# Squares built from the electrons' equations of motion: the π electrons of the molecule C=CNC=S

The molecule C₃H₅NS (SMILES C=CNC=S, with its heavy atoms numbered from the left). Bond lengths in Å: C1–C2 1.33; N–C4 1.34; C4–S 1.63. We keep 6 electrons in 5 atom-centred combinations of RHF/6-31G orbitals, and freeze the other 40. They are 1 = p(C1), 2 = p(C2), 3 = p(N), 4 = p(C4), 5 = p(S). Only the Coulomb integrals (pp|qq) are kept, and the mean field of the others is included in h. Off-diagonal elements of h that are smaller than 20 millihartree are dropped.

H = Σ h_pq E_pq + ½ Σ (pq|rs) (E_pq E_rs − δ_qr E_ps), where E_pq = a†_p↑ a_q↑ + a†_p↓ a_q↓. It is defined by these rounded integrals, in units of 5 millihartree, with h_pq = h_qp and (pq|rs) = (qp|rs) = (rs|pq). Any others are zero.
h11 = −274, h22 = −335, h33 = −415, h44 = −336, h55 = −275, h12 = −30, h23 = −27, h34 = −27, h45 = −22
(11|11) = 121, (11|22) = 66, (11|33) = 42, (11|44) = 28, (11|55) = 21, (22|22) = 126, (22|33) = 66, (22|44) = 41, (22|55) = 26, (33|33) = 144, (33|44) = 68, (33|55) = 38, (44|44) = 126, (44|55) = 56, (55|55) = 95

Proved bounds are rounded outwards, and the gaps between them come from the printed numbers. Means, estimates and other approximate numbers below are rounded one at a time, so a list of them can miss its exact total in the last digit, and one that shows as zero may just be small. The bounds and gains that are used to compare choices come from unrounded coefficients, so a proof with rounded ones can differ from them. Choices that are combined are tuned again together, so their gains do not simply add.

The aim is to bound the lowest energy E of 6 electrons from below, with one pair of squares for each spin orbital. Write a1 = a_1↑, s1↓ = 2 a†_1↓ a_1↓ − 1, z1 = E_11 − 1, T12 = E_12 + E_21 and |A|² = A†A. In these terms,
H = −1183 − 56.5 z1 − 73 z2 − 129 z3 − 80 z4 − 86.5 z5 − 30 T12 − 27 T23 − 27 T34 − 22 T45 + 60.5 z1² + 63 z2² + 72 z3² + 63 z4² + 47.5 z5² + 66 z1 z2 + 42 z1 z3 + 28 z1 z4 + 21 z1 z5 + 66 z2 z3 + 41 z2 z4 + 26 z2 z5 + 68 z3 z4 + 38 z3 z5 + 56 z4 z5

## A trial state

For an upper bound use a Gutzwiller state ψ. Start from the determinant with these molecular orbitals, given as unnormalized combinations of orbitals 1 to 5:
two electrons in each of (20, 13, 1, −2, 0), (−2, 3, 20, 7, −2) and (1, 0, −1, 8, 20)
Expand it in occupations of the original orbitals, and multiply each term by g_p for every doubly occupied p, with g = (0.45, 0.9, 0.65, 0.8, 0.5).
Summing exactly over its determinants gives, after rounding,
⟨z⟩ ≈ (0.07, −0.01, 0.62, −0.15, 0.46), with the variances (0.29, 0.32, 0.27, 0.38, 0.29)
⟨T12⟩ ≈ 1.73, ⟨T23⟩ ≈ 0.59, ⟨T34⟩ ≈ 1.13, ⟨T45⟩ ≈ 1.47
and E ≤ −1334.63.

## The squares

The commutator [a_p, H] is a sum of hops h_pq a_q, plus a_p times the potential of the other electrons. Take an operator of that form, with adjustable coefficients:
B_p = (φ_p + Δ_p s_p↓) a_p + Σ f_pq a_q, with φ_p = v_p + Σ Λ_pq z_q, and both sums over q ≠ p.
If B_p were exactly [a_p, H − μN], and removing an electron from p and adding one to it each cost a sharp energy w, measured from the chemical potential μ, then w a_p + B_p and w a_p† − B_p† would both annihilate the ground state. Scaling w and B_p together only changes the weight of their squares, so our w needn't be that energy. So let G_p be (|w a_p + B_p|² + |w a_p† − B_p†|²)/4w, plus the same with the spins exchanged. Its terms with six fermion operators cancel, and expanding gives
G_p = w/2 + ½ Σ f_pq (1 − Λ_pq/2w) T_pq + Δ_p (2 z_p² − 1) + (1 + Δ_p/w) φ_p z_p + (Σ f_pq² + Δ_p² + φ_p²)/2w ≥ 0.
We allow an f_pq only where h_pq isn't zero. Then f_pq + f_qp ≈ 2 h_pq would pay for a whole hop, though it is usually best to pay for only part. Each Δ_p takes 2 Δ_p z_p² out of the repulsion, and the constant is least when w² ≈ Σ f_pq² + Δ_p² + v_p². Whatever hopping is left over can still be bounded by filling levels, and whatever repulsion is left over can be dropped, so long as it stays positive.

## Using only each orbital's own repulsion

Begin with every Λ = 0. For charges that add up to zero, the repulsion is at least about 25.0 Σ z², so equal Δ could be at most about 12.5. Tuning all the coefficients numerically, and keeping the best of five attempts after rounding, gives
w1 = 27.4, B1 = (−1.5 + 15.9 s1↓) a1 − 22.3 a2
w2 = 41.5, B2 = (−1.9 + 10.8 s2↓) a2 − 33.8 a1 − 21.5 a3
w3 = 35.9, B3 = (−25.8 + 14.8 s3↓) a3 − 18.6 a2 − 21.2 a4
w4 = 28.8, B4 = (1.7 + 11.5 s4↓) a4 − 17 a3 − 20.2 a5
w5 = 21.4, B5 = (−15.9 + 13.1 s5↓) a5 − 15 a4

Expanded and rounded, without the terms that round to zero, these give
G1 ≈ 11.5 − 2.4 z1 − 11.2 T12 + 31.8 z1²
G2 ≈ 30.7 − 2.4 z2 − 16.9 T12 − 10.8 T23 + 21.6 z2²
G3 ≈ 26.5 − 36.4 z3 − 9.3 T23 − 10.6 T34 + 29.6 z3²
G4 ≈ 17.3 + 2.4 z4 − 8.5 T34 − 10.1 T45 + 23 z4²
G5 ≈ 12.8 − 25.6 z5 − 7.5 T45 + 26.2 z5²

What the unrounded G leave is
H − Σ G ≈ −1281.9 − 54.1 z1 − 70.6 z2 − 92.6 z3 − 82.4 z4 − 60.9 z5 − 2 T12 − 7 T23 − 7.9 T34 − 4.4 T45 + 28.7 z1² + 41.4 z2² + 42.4 z3² + 40 z4² + 21.3 z5² + 66 z1 z2 + 42 z1 z3 + 28 z1 z4 + 21 z1 z5 + 66 z2 z3 + 41 z2 z4 + 26 z2 z5 + 68 z3 z4 + 38 z3 z5 + 56 z4 z5
Exact elimination shows that its quadratic part W(z), before rounding, is nonnegative for charges that add up to zero, so we can drop the square W(z − m), with the tuned centre m = (0.05, 0.02, 0.51, −0.03, 0.45), which has the same sum as z. With the unrounded coefficients, that leaves a constant of at least −1189.41 and a matrix of terms in the E_pq whose eigenvalues, rounded down, are −38.16, −25.6, −21.17, −18.46 and −14.01. Filling the lowest gives E ≥ −1189.41 − 2·38.16 − 2·25.6 − 2·21.17 = −1359.27.

The lower bound is at most 24.64 below the upper bound. Evaluating each nonnegative part in ψ shows where that slack lies.

| part | slack |
| --- | --- |
| G1 | 1.51 |
| G2 | 2.06 |
| G3 | 5.73 |
| G4 | 1.70 |
| G5 | 3.18 |
| the dropped square W(z − m) | 8.37 |
| the one-electron part, above its minimum | 2.09 |

## Adding the other orbitals' charges

The Δ are limited by the patterns of charges on which W nearly vanishes, and it is smallest on about (−1.0, 1.0, −0.3, −0.4, 0.6). These squares make each charge fluctuate, but say nothing about how different charges are correlated, so the bound acts as if they fluctuated together in the cheapest way. A term Λ_pq lets G_p limit the covariance of z_p and z_q, so it should help most where the covariance that the bound assumes is furthest from that in ψ. The table has every pair. The last column is the gain from allowing that pair's two Λ (computed, allowing several squares for each orbital, and not proved).

| pair | covariance that the bound assumes | in ψ | gain |
| --- | --- | --- | --- |
| 1–2 | −0.26 | −0.26 | 0.95 |
| 1–3 | 0.14 | −0.01 | 0.82 |
| 1–4 | −0.06 | −0.01 | 0.06 |
| 1–5 | −0.03 | −0.01 | 0.05 |
| 2–3 | −0.25 | −0.04 | 1.68 |
| 2–4 | 0.18 | −0.01 | 0.38 |
| 2–5 | −0.04 | 0.00 | 0.03 |
| 3–4 | −0.23 | −0.15 | 1.17 |
| 3–5 | 0.11 | −0.07 | 0.66 |
| 4–5 | −0.20 | −0.22 | 0.60 |

A pair can help with others though not alone, so we start from all those in the table, and leave out each in turn, smallest gain first, if 90% of their combined gain remains. With several squares still allowed, all the pairs in the table would together gain about 5.37, and 1–2, 2–3, 2–4 and 3–4 alone give 4.97 of that. Tuning again as before, with just one G for each orbital, gives
w1 = 33, B1 = (−1.6 + 20.9 s1↓ + 8.5 z2) a1 − 23.3 a2
w2 = 57.7, B2 = (−12.2 + 24.1 s2↓ + 16.4 z1 + 18.1 z3 + 5.5 z4) a2 − 40.3 a1 − 24.3 a3
w3 = 49.6, B3 = (−37.6 + 22.7 s3↓ + 3 z2 + 6.9 z4) a3 − 23.9 a2 − 27.1 a4
w4 = 42.1, B4 = (−2.9 + 17.8 s4↓ + 2.2 z2 + 10.8 z3) a4 − 21.5 a3 − 29.7 a5
w5 = 14.1, B5 = (−10.7 + 8.4 s5↓) a5 − 10 a4

Expanded and rounded, without the terms that round to zero, these give
G1 ≈ 10.5 − 2.6 z1 − 0.4 z2 − 10.1 T12 + 41.8 z1² + 1.1 z2² + 13.9 z1 z2
G2 ≈ 30.3 − 3.5 z1 − 17.3 z2 − 3.8 z3 − 1.2 z4 − 17.3 T12 − 10.2 T23 + 2.3 z1² + 48.2 z2² + 2.8 z3² + 0.3 z4² + 23.2 z1 z2 + 5.1 z1 z3 + 1.6 z1 z4 + 25.7 z2 z3 + 7.8 z2 z4 + 1.7 z3 z4
G3 ≈ 34.7 − 2.3 z2 − 54.8 z3 − 5.2 z4 − 11.6 T23 − 12.6 T34 + 0.1 z2² + 45.4 z3² + 0.5 z4² + 4.4 z2 z3 + 0.4 z2 z4 + 10.1 z3 z4
G4 ≈ 23.1 − 0.2 z2 − 0.7 z3 − 4.1 z4 − 9.4 T34 − 14.9 T45 + 0.1 z2² + 1.4 z3² + 35.6 z4² + 0.6 z2 z3 + 3.1 z2 z4 + 15.4 z3 z4
G5 ≈ 8.8 − 17.1 z5 − 5 T45 + 16.8 z5²

What the unrounded G leave is
H − Σ G ≈ −1290.3 − 50.4 z1 − 52.9 z2 − 69.6 z3 − 69.5 z4 − 69.4 z5 − 2.6 T12 − 5.2 T23 − 5 T34 − 2.2 T45 + 16.4 z1² + 13.6 z2² + 22.4 z3² + 26.7 z4² + 30.7 z5² + 28.9 z1 z2 + 36.9 z1 z3 + 26.4 z1 z4 + 21 z1 z5 + 35.4 z2 z3 + 29.7 z2 z4 + 26 z2 z5 + 40.9 z3 z4 + 38 z3 z5 + 56 z4 z5
Exact elimination shows that its quadratic part W(z), before rounding, is nonnegative for charges that add up to zero, so we can drop the square W(z − m), with the tuned centre m = (0.03, 0.03, 0.51, −0.03, 0.46), which has the same sum as z. With the unrounded coefficients, that leaves a constant of at least −1195.69 and a matrix of terms in the E_pq whose eigenvalues, rounded down, are −33.35, −24.4, −22.21, −19.61 and −16.67. Filling the lowest gives E ≥ −1195.69 − 2·33.35 − 2·24.4 − 2·22.21 = −1355.61.

The lower bound is at most 20.98 below the upper bound. Evaluating each nonnegative part in ψ shows where that slack lies.

| part | slack |
| --- | --- |
| G1 | 1.83 |
| G2 | 2.34 |
| G3 | 7.57 |
| G4 | 2.24 |
| G5 | 2.03 |
| the dropped square W(z − m) | 3.44 |
| the one-electron part, above its minimum | 1.53 |

## Result

So −1355.61 ≤ E ≤ −1334.63 is proved for this Hamiltonian. The window is 20.98 wide (about 105 millihartree). Diagonalizing in floating point gives E ≈ −1335.14, which isn't part of the proof.

# The same method for the π electrons of the molecule C=CNC=S with its C2–N bond stretched to 1.55 Å

The molecule C₃H₅NS (SMILES C=CNC=S, with its heavy atoms numbered from the left), with its C2–N bond stretched from 1.38 to 1.55 Å. Bond lengths in Å: C1–C2 1.33; N–C4 1.34; C4–S 1.63. We keep 6 electrons in 5 atom-centred combinations of RHF/6-31G orbitals, and freeze the other 40. They are 1 = p(C1), 2 = p(C2), 3 = p(N), 4 = p(C4), 5 = p(S). Only the Coulomb integrals (pp|qq) are kept, and the mean field of the others is included in h. Off-diagonal elements of h that are smaller than 20 millihartree are dropped.

H = Σ h_pq E_pq + ½ Σ (pq|rs) (E_pq E_rs − δ_qr E_ps), where E_pq = a†_p↑ a_q↑ + a†_p↓ a_q↓. It is defined by these rounded integrals, in units of 5 millihartree, with h_pq = h_qp and (pq|rs) = (qp|rs) = (rs|pq). Any others are zero.
h11 = −268, h22 = −324, h33 = −404, h44 = −332, h55 = −273, h12 = −30, h23 = −20, h34 = −27, h45 = −22
(11|11) = 122, (11|22) = 66, (11|33) = 40, (11|44) = 27, (11|55) = 20, (22|22) = 125, (22|33) = 61, (22|44) = 39, (22|55) = 25, (33|33) = 142, (33|44) = 67, (33|55) = 38, (44|44) = 126, (44|55) = 56, (55|55) = 95

The aim is to bound the lowest energy E of 6 electrons from below, with one pair of squares for each spin orbital. Write a1 = a_1↑, s1↓ = 2 a†_1↓ a_1↓ − 1, z1 = E_11 − 1, T12 = E_12 + E_21 and |A|² = A†A. In these terms,
H = −1162 − 54 z1 − 70.5 z2 − 127 z3 − 80 z4 − 86.5 z5 − 30 T12 − 20 T23 − 27 T34 − 22 T45 + 61 z1² + 62.5 z2² + 71 z3² + 63 z4² + 47.5 z5² + 66 z1 z2 + 40 z1 z3 + 27 z1 z4 + 20 z1 z5 + 61 z2 z3 + 39 z2 z4 + 25 z2 z5 + 67 z3 z4 + 38 z3 z5 + 56 z4 z5

## A trial state

For an upper bound use a Gutzwiller state ψ. Start from the determinant with these molecular orbitals, given as unnormalized combinations of orbitals 1 to 5:
two electrons in each of (50, 34, 1, −4, 0), (−4, 5, 50, 17, −5) and (1, 0, −1, 10, 25)
Expand it in occupations of the original orbitals, and multiply each term by g_p for every doubly occupied p, with g = (0.45, 0.9, 0.6, 0.8, 0.5).
Summing exactly over its determinants gives, after rounding,
⟨z⟩ ≈ (0.03, 0.00, 0.63, −0.14, 0.48), with the variances (0.29, 0.31, 0.26, 0.38, 0.29)
⟨T12⟩ ≈ 1.77, ⟨T23⟩ ≈ 0.44, ⟨T34⟩ ≈ 1.18, ⟨T45⟩ ≈ 1.45
and E ≤ −1308.84.

## Using only each orbital's own repulsion

Begin with every Λ = 0. For charges that add up to zero, the repulsion is at least about 25.3 Σ z², so equal Δ could be at most about 12.7. Tuning all the coefficients numerically, and keeping the best of five attempts after rounding, gives
w1 = 30.8, B1 = (−0.4 + 16.3 s1↓) a1 − 26.1 a2
w2 = 39.9, B2 = (−2.2 + 10.9 s2↓) a2 − 33.9 a1 − 17.9 a3
w3 = 35.9, B3 = (−27.4 + 15.4 s3↓) a3 − 16.2 a2 − 22.2 a4
w4 = 33.2, B4 = (2 + 11.9 s4↓) a4 − 20.5 a3 − 23.1 a5
w5 = 20.4, B5 = (−15.1 + 12.6 s5↓) a5 − 14.2 a4

Expanded and rounded, without the terms that round to zero, these give
G1 ≈ 14.5 − 0.6 z1 − 13.1 T12 + 32.6 z1²
G2 ≈ 29 − 2.8 z2 − 17 T12 − 9 T23 + 21.8 z2²
G3 ≈ 26.8 − 39.2 z3 − 8.1 T23 − 11.1 T34 + 30.8 z3²
G4 ≈ 21.3 + 2.7 z4 − 10.3 T34 − 11.6 T45 + 23.8 z4²
G5 ≈ 12 − 24.4 z5 − 7.1 T45 + 25.2 z5²

What the unrounded G leave is
H − Σ G ≈ −1265.6 − 53.4 z1 − 67.7 z2 − 87.8 z3 − 82.7 z4 − 62.1 z5 − 3 T23 − 5.7 T34 − 3.4 T45 + 28.4 z1² + 40.7 z2² + 40.2 z3² + 39.2 z4² + 22.3 z5² + 66 z1 z2 + 40 z1 z3 + 27 z1 z4 + 20 z1 z5 + 61 z2 z3 + 39 z2 z4 + 25 z2 z5 + 67 z3 z4 + 38 z3 z5 + 56 z4 z5
Exact elimination shows that its quadratic part W(z), before rounding, is nonnegative for charges that add up to zero, so we can drop the square W(z − m), with the tuned centre m = (−0.01, 0.06, 0.53, −0.04, 0.46), which has the same sum as z. With the unrounded coefficients, that leaves a constant of at least −1176.92 and a matrix of terms in the E_pq whose eigenvalues, rounded down, are −31.89, −24.04, −20.68, −20.58 and −16.75. Filling the lowest gives E ≥ −1176.92 − 2·31.89 − 2·24.04 − 2·20.68 = −1330.14.

The lower bound is at most 21.30 below the upper bound.

| part | slack |
| --- | --- |
| G1 | 0.91 |
| G2 | 1.79 |
| G3 | 5.68 |
| G4 | 1.48 |
| G5 | 3.14 |
| the dropped square W(z − m) | 7.15 |
| the one-electron part, above its minimum | 1.13 |
| rounding of the total and of the rows above | 0.02 |

## Adding the other orbitals' charges

The Δ are limited by the patterns of charges on which W nearly vanishes, and it is smallest on about (−0.9, 1.0, −0.4, 0.1, 0.2). The table has every pair. The last column is the gain from allowing that pair's two Λ (computed, allowing several squares for each orbital, and not proved).

| pair | covariance that the bound assumes | in ψ | gain |
| --- | --- | --- | --- |
| 1–2 | −0.28 | −0.27 | 0.76 |
| 1–3 | 0.13 | −0.01 | 0.56 |
| 1–4 | −0.06 | −0.01 | 0.04 |
| 1–5 | −0.04 | 0.00 | 0.06 |
| 2–3 | −0.22 | −0.03 | 1.20 |
| 2–4 | 0.17 | 0.00 | 0.27 |
| 2–5 | −0.03 | 0.00 | 0.01 |
| 3–4 | −0.23 | −0.16 | 1.20 |
| 3–5 | 0.12 | −0.07 | 0.75 |
| 4–5 | −0.20 | −0.21 | 0.71 |

A pair can help with others though not alone, so we start from all those in the table, and leave out each in turn, smallest gain first, if 90% of their combined gain remains. With several squares still allowed, all the pairs in the table would together gain about 4.85, and 1–2, 2–3, 2–4 and 3–5 alone give 4.58 of that. Tuning again as before, with just one G for each orbital, gives
w1 = 44.9, B1 = (−0.5 + 29 s1↓ + 20 z2) a1 − 29.2 a2
w2 = 62.6, B2 = (−9.7 + 27.2 s2↓ + 21.3 z1 + 12.4 z3 + 4.9 z4) a2 − 43.6 a1 − 24.5 a3
w3 = 37.5, B3 = (−25 + 15.9 s3↓ + 2 z2 − 11.2 z5) a3 − 15.8 a2 − 22.9 a4
w4 = 44.6, B4 = (2.9 + 16.3 s4↓ + 0.9 z2) a4 − 27.3 a3 − 31.2 a5
w5 = 16.2, B5 = (−9.8 + 9.9 s5↓ − 4.4 z3) a5 − 11.4 a4

Expanded and rounded, without the terms that round to zero, these give
G1 ≈ 12.3 − 0.8 z1 − 0.2 z2 − 11.3 T12 + 58 z1² + 4.5 z2² + 32.9 z1 z2
G2 ≈ 30.7 − 3.3 z1 − 13.9 z2 − 1.9 z3 − 0.8 z4 − 18.1 T12 − 11 T23 + 3.6 z1² + 54.4 z2² + 1.2 z3² + 0.2 z4² + 30.6 z1 z2 + 4.2 z1 z3 + 1.7 z1 z4 + 17.8 z2 z3 + 7 z2 z4 + z3 z4
G3 ≈ 24.9 − 1.3 z2 − 35.6 z3 + 7.5 z5 − 7.7 T23 − 11.5 T34 + 0.1 z2² + 31.8 z3² + 1.7 z5² + 2.8 z2 z3 − 0.6 z2 z5 − 15.9 z3 z5
G4 ≈ 28.3 + 0.1 z2 + 4 z4 − 13.7 T34 − 15.6 T45 + 32.6 z4² + 1.2 z2 z4
G5 ≈ 8.2 + 2.7 z3 − 15.8 z5 − 5.7 T45 + 0.6 z3² + 19.8 z5² − 7.1 z3 z5

What the unrounded G leave is
H − Σ G ≈ −1266.5 − 49.9 z1 − 55.1 z2 − 92.1 z3 − 83.2 z4 − 78.2 z5 − 0.6 T12 − 1.3 T23 − 1.9 T34 − 0.7 T45 − 0.6 z1² + 3.6 z2² + 37.4 z3² + 30.2 z4² + 26 z5² + 2.5 z1 z2 + 35.8 z1 z3 + 25.3 z1 z4 + 20 z1 z5 + 40.4 z2 z3 + 30.7 z2 z4 + 25.6 z2 z5 + 66 z3 z4 + 61 z3 z5 + 56 z4 z5
Exact elimination shows that its quadratic part W(z), before rounding, is nonnegative for charges that add up to zero, so we can drop the square W(z − m), with the tuned centre m = (0.03, 0.02, 0.52, −0.01, 0.44), which has the same sum as z. With the unrounded coefficients, that leaves a constant of at least −1179.19 and a matrix of terms in the E_pq whose eigenvalues, rounded down, are −26.77, −23.63, −23.03, −22.34 and −21.52. Filling the lowest gives E ≥ −1179.19 − 2·26.77 − 2·23.63 − 2·23.03 = −1326.05.

The lower bound is at most 17.21 below the upper bound.

| part | slack |
| --- | --- |
| G1 | 1.52 |
| G2 | 2.27 |
| G3 | 7.12 |
| G4 | 2.00 |
| G5 | 3.11 |
| the dropped square W(z − m) | 0.69 |
| the one-electron part, above its minimum | 0.49 |
| rounding of the total and of the rows above | 0.01 |

## Result

So −1326.05 ≤ E ≤ −1308.84 is proved for this Hamiltonian. The window is 17.21 wide (about 86 millihartree). Diagonalizing in floating point gives E ≈ −1309.17, which isn't part of the proof.

# The same method for the π electrons of the molecule C=CNC=S with its C2–N bond stretched to 2.45 Å

The molecule C₃H₅NS (SMILES C=CNC=S, with its heavy atoms numbered from the left), with its C2–N bond stretched from 1.38 to 2.45 Å. Bond lengths in Å: C1–C2 1.33; N–C4 1.34; C4–S 1.63. We keep 6 electrons in 5 atom-centred combinations of RHF/6-31G orbitals, and freeze the other 40. They are 1 = p(C1), 2 = p(C2), 3 = p(N), 4 = p(C4), 5 = p(S). Only the Coulomb integrals (pp|qq) are kept, and the mean field of the others is included in h. Off-diagonal elements of h that are smaller than 20 millihartree are dropped.

H = Σ h_pq E_pq + ½ Σ (pq|rs) (E_pq E_rs − δ_qr E_ps), where E_pq = a†_p↑ a_q↑ + a†_p↓ a_q↓. It is defined by these rounded integrals, in units of 5 millihartree, with h_pq = h_qp and (pq|rs) = (qp|rs) = (rs|pq). Any others are zero.
h11 = −249, h22 = −286, h33 = −360, h44 = −313, h55 = −265, h12 = −29, h23 = −4, h34 = −28, h45 = −22
(11|11) = 123, (11|22) = 66, (11|33) = 31, (11|44) = 23, (11|55) = 17, (22|22) = 124, (22|33) = 42, (22|44) = 30, (22|55) = 21, (33|33) = 139, (33|44) = 67, (33|55) = 38, (44|44) = 126, (44|55) = 56, (55|55) = 95

The aim is to bound the lowest energy E of 6 electrons from below, with one pair of squares for each spin orbital. Write a1 = a_1↑, s1↓ = 2 a†_1↓ a_1↓ − 1, z1 = E_11 − 1, T12 = E_12 + E_21 and |A|² = A†A. In these terms,
H = −1082 − 50.5 z1 − 65 z2 − 112.5 z3 − 74 z4 − 85.5 z5 − 29 T12 − 4 T23 − 28 T34 − 22 T45 + 61.5 z1² + 62 z2² + 69.5 z3² + 63 z4² + 47.5 z5² + 66 z1 z2 + 31 z1 z3 + 23 z1 z4 + 17 z1 z5 + 42 z2 z3 + 30 z2 z4 + 21 z2 z5 + 67 z3 z4 + 38 z3 z5 + 56 z4 z5

## A trial state

For an upper bound use a Gutzwiller state ψ. Start from the determinant with these molecular orbitals, given as unnormalized combinations of orbitals 1 to 5:
two electrons in each of (50, 41, 0, −1, 0), (−1, 1, 50, 18, −4) and (0, 0, −3, 17, 50)
Expand it in occupations of the original orbitals, and multiply each term by g_p for every doubly occupied p, with g = (0.5, 0.8, 0.55, 0.8, 0.55).
Summing exactly over its determinants gives, after rounding,
⟨z⟩ ≈ (−0.02, 0.02, 0.57, −0.20, 0.62), with the variances (0.29, 0.29, 0.27, 0.38, 0.26)
⟨T12⟩ ≈ 1.80, ⟨T23⟩ ≈ 0.09, ⟨T34⟩ ≈ 1.37, ⟨T45⟩ ≈ 1.30
and E ≤ −1216.60.

## Using only each orbital's own repulsion

Begin with every Λ = 0. For charges that add up to zero, the repulsion is at least about 25.4 Σ z², so equal Δ could be at most about 12.7. Tuning all the coefficients numerically, and keeping the best of five attempts after rounding, gives
w1 = 36.8, B1 = (0.4 + 16.6 s1↓) a1 − 32.9 a2
w2 = 28.1, B2 = (−4.2 + 11.8 s2↓) a2 − 25.1 a1 − 3.9 a3
w3 = 30.3, B3 = (−23.7 + 16.8 s3↓) a3 − 4.1 a2 − 21.4 a4
w4 = 49.1, B4 = (4.8 + 12.1 s4↓) a4 − 34.6 a3 − 32.4 a5
w5 = 17.6, B5 = (−13.9 + 11.7 s5↓) a5 − 11.6 a4

Expanded and rounded, without the terms that round to zero, these give
G1 ≈ 20.3 + 0.6 z1 − 16.5 T12 + 33.2 z1²
G2 ≈ 16.5 − 6 z2 − 12.6 T12 − 2 T23 + 23.6 z2²
G3 ≈ 20.1 − 36.8 z3 − 2.1 T23 − 10.7 T34 + 33.6 z3²
G4 ≈ 37.1 + 6 z4 − 17.3 T34 − 16.2 T45 + 24.2 z4²
G5 ≈ 10.3 − 23.1 z5 − 5.8 T45 + 23.4 z5²

What the unrounded G leave is
H − Σ G ≈ −1186.2 − 51.1 z1 − 59 z2 − 75.7 z3 − 80 z4 − 62.4 z5 + 28.3 z1² + 38.4 z2² + 35.9 z3² + 38.8 z4² + 24.1 z5² + 66 z1 z2 + 31 z1 z3 + 23 z1 z4 + 17 z1 z5 + 42 z2 z3 + 30 z2 z4 + 21 z2 z5 + 67 z3 z4 + 38 z3 z5 + 56 z4 z5
Exact elimination shows that its quadratic part W(z), before rounding, is nonnegative for charges that add up to zero, so we can drop the square W(z − m), with the tuned centre m = (0.07, 0.13, 0.25, 0.32, 0.23), which has the same sum as z. With the unrounded coefficients, that leaves a constant of at least −1112.5 and a matrix of terms in the E_pq whose eigenvalues, rounded down, are −20.02, −19.94, −19.9, −19.52 and −19.51. Filling the lowest gives E ≥ −1112.5 − 2·20.02 − 2·19.94 − 2·19.9 = −1232.22.

The lower bound is at most 15.62 below the upper bound.

| part | slack |
| --- | --- |
| G1 | 0.06 |
| G2 | 0.33 |
| G3 | 4.43 |
| G4 | 1.35 |
| G5 | 3.46 |
| the dropped square W(z − m) | 5.03 |
| the one-electron part, above its minimum | 0.96 |

## Adding the other orbitals' charges

The Δ are limited by the patterns of charges on which W nearly vanishes, and it is smallest on about (1.0, −1.0, 0.1, 0.1, −0.2). The table has every pair. The last column is the gain from allowing that pair's two Λ (computed, allowing several squares for each orbital, and not proved).

| pair | covariance that the bound assumes | in ψ | gain |
| --- | --- | --- | --- |
| 1–2 | −0.27 | −0.29 | 0.34 |
| 1–3 | 0.05 | 0.00 | 0.04 |
| 1–4 | −0.02 | 0.00 | 0.00 |
| 1–5 | −0.04 | 0.00 | 0.03 |
| 2–3 | −0.11 | 0.00 | 0.21 |
| 2–4 | 0.10 | 0.00 | 0.07 |
| 2–5 | −0.01 | 0.00 | 0.00 |
| 3–4 | −0.24 | −0.20 | 1.41 |
| 3–5 | 0.13 | −0.07 | 1.49 |
| 4–5 | −0.21 | −0.18 | 1.17 |

A pair can help with others though not alone, so we start from all those in the table, and leave out each in turn, smallest gain first, if 90% of their combined gain remains. With several squares still allowed, all the pairs in the table would together gain about 2.69, and 1–2, 2–3, 3–5 and 4–5 alone give 2.43 of that. Tuning again as before, with just one G for each orbital, gives
w1 = 52.5, B1 = (−2.6 + 32.8 s1↓ + 31.3 z2) a1 − 33 a2
w2 = 51.3, B2 = (−5.8 + 25.4 s2↓ + 13.3 z1 − 3.6 z3) a2 − 40 a1 − 5.5 a3
w3 = 27.1, B3 = (−15 + 15.7 s3↓ + 5.3 z2 − 15.1 z5) a3 − 2.6 a2 − 18.6 a4
w4 = 54.4, B4 = (7.7 + 16.5 s4↓ − 3.7 z5) a4 − 37.4 a3 − 36.8 a5
w5 = 13.8, B5 = (−11.4 + 10 s5↓ + 0.7 z3 + 5.2 z4) a5 − 7.3 a4

Expanded and rounded, without the terms that round to zero, these give
G1 ≈ 14.1 − 4.2 z1 − 1.6 z2 − 11.6 T12 + 65.6 z1² + 9.3 z2² + 50.9 z1 z2
G2 ≈ 22.8 − 1.5 z1 − 8.7 z2 + 0.4 z3 − 17.4 T12 − 2.8 T23 + 1.7 z1² + 50.8 z2² + 0.1 z3² + 19.9 z1 z2 − 0.9 z1 z3 − 5.4 z2 z3
G3 ≈ 13.1 − 2.9 z2 − 23.7 z3 + 8.4 z5 − 1.2 T23 − 9.3 T34 + 0.5 z2² + 31.4 z3² + 4.2 z5² + 8.4 z2 z3 − 3 z2 z5 − 23.8 z3 z5
G4 ≈ 39.1 + 10 z4 − 0.5 z5 − 18.7 T34 − 19 T45 + 33 z4² + 0.1 z5² − 4.8 z4 z5
G5 ≈ 7.2 − 0.6 z3 − 4.3 z4 − 19.7 z5 − 3 T45 + z4² + 20 z5² + 0.3 z3 z4 + 1.2 z3 z5 + 9 z4 z5

What the unrounded G leave is
H − Σ G ≈ −1178.2 − 44.8 z1 − 51.8 z2 − 88.6 z3 − 79.7 z4 − 73.7 z5 − 5.8 z1² + 1.4 z2² + 38 z3² + 29 z4² + 23.2 z5² − 4.7 z1 z2 + 31.9 z1 z3 + 23 z1 z4 + 17 z1 z5 + 39 z2 z3 + 30 z2 z4 + 24 z2 z5 + 66.7 z3 z4 + 60.6 z3 z5 + 51.9 z4 z5
Exact elimination shows that its quadratic part W(z), before rounding, is nonnegative for charges that add up to zero, so we can drop the square W(z − m), with the tuned centre m = (−0.14, 0.05, 0.44, 0.49, 0.16), which has the same sum as z. With the unrounded coefficients, that leaves a constant of at least −1136.82 and a matrix of terms in the E_pq whose eigenvalues, rounded down, are −15.38, −15.37, −15.35, −15.35 and −15.33. Filling the lowest gives E ≥ −1136.82 − 2·15.38 − 2·15.37 − 2·15.35 = −1229.02.

The lower bound is at most 12.42 below the upper bound.

| part | slack |
| --- | --- |
| G1 | 0.23 |
| G2 | 0.57 |
| G3 | 6.91 |
| G4 | 1.89 |
| G5 | 2.43 |
| the dropped square W(z − m) | 0.32 |
| the one-electron part, above its minimum | 0.06 |
| rounding of the total and of the rows above | 0.01 |

## Result

So −1229.02 ≤ E ≤ −1216.60 is proved for this Hamiltonian. The window is 12.42 wide (about 62 millihartree). Diagonalizing in floating point gives E ≈ −1216.71, which isn't part of the proof.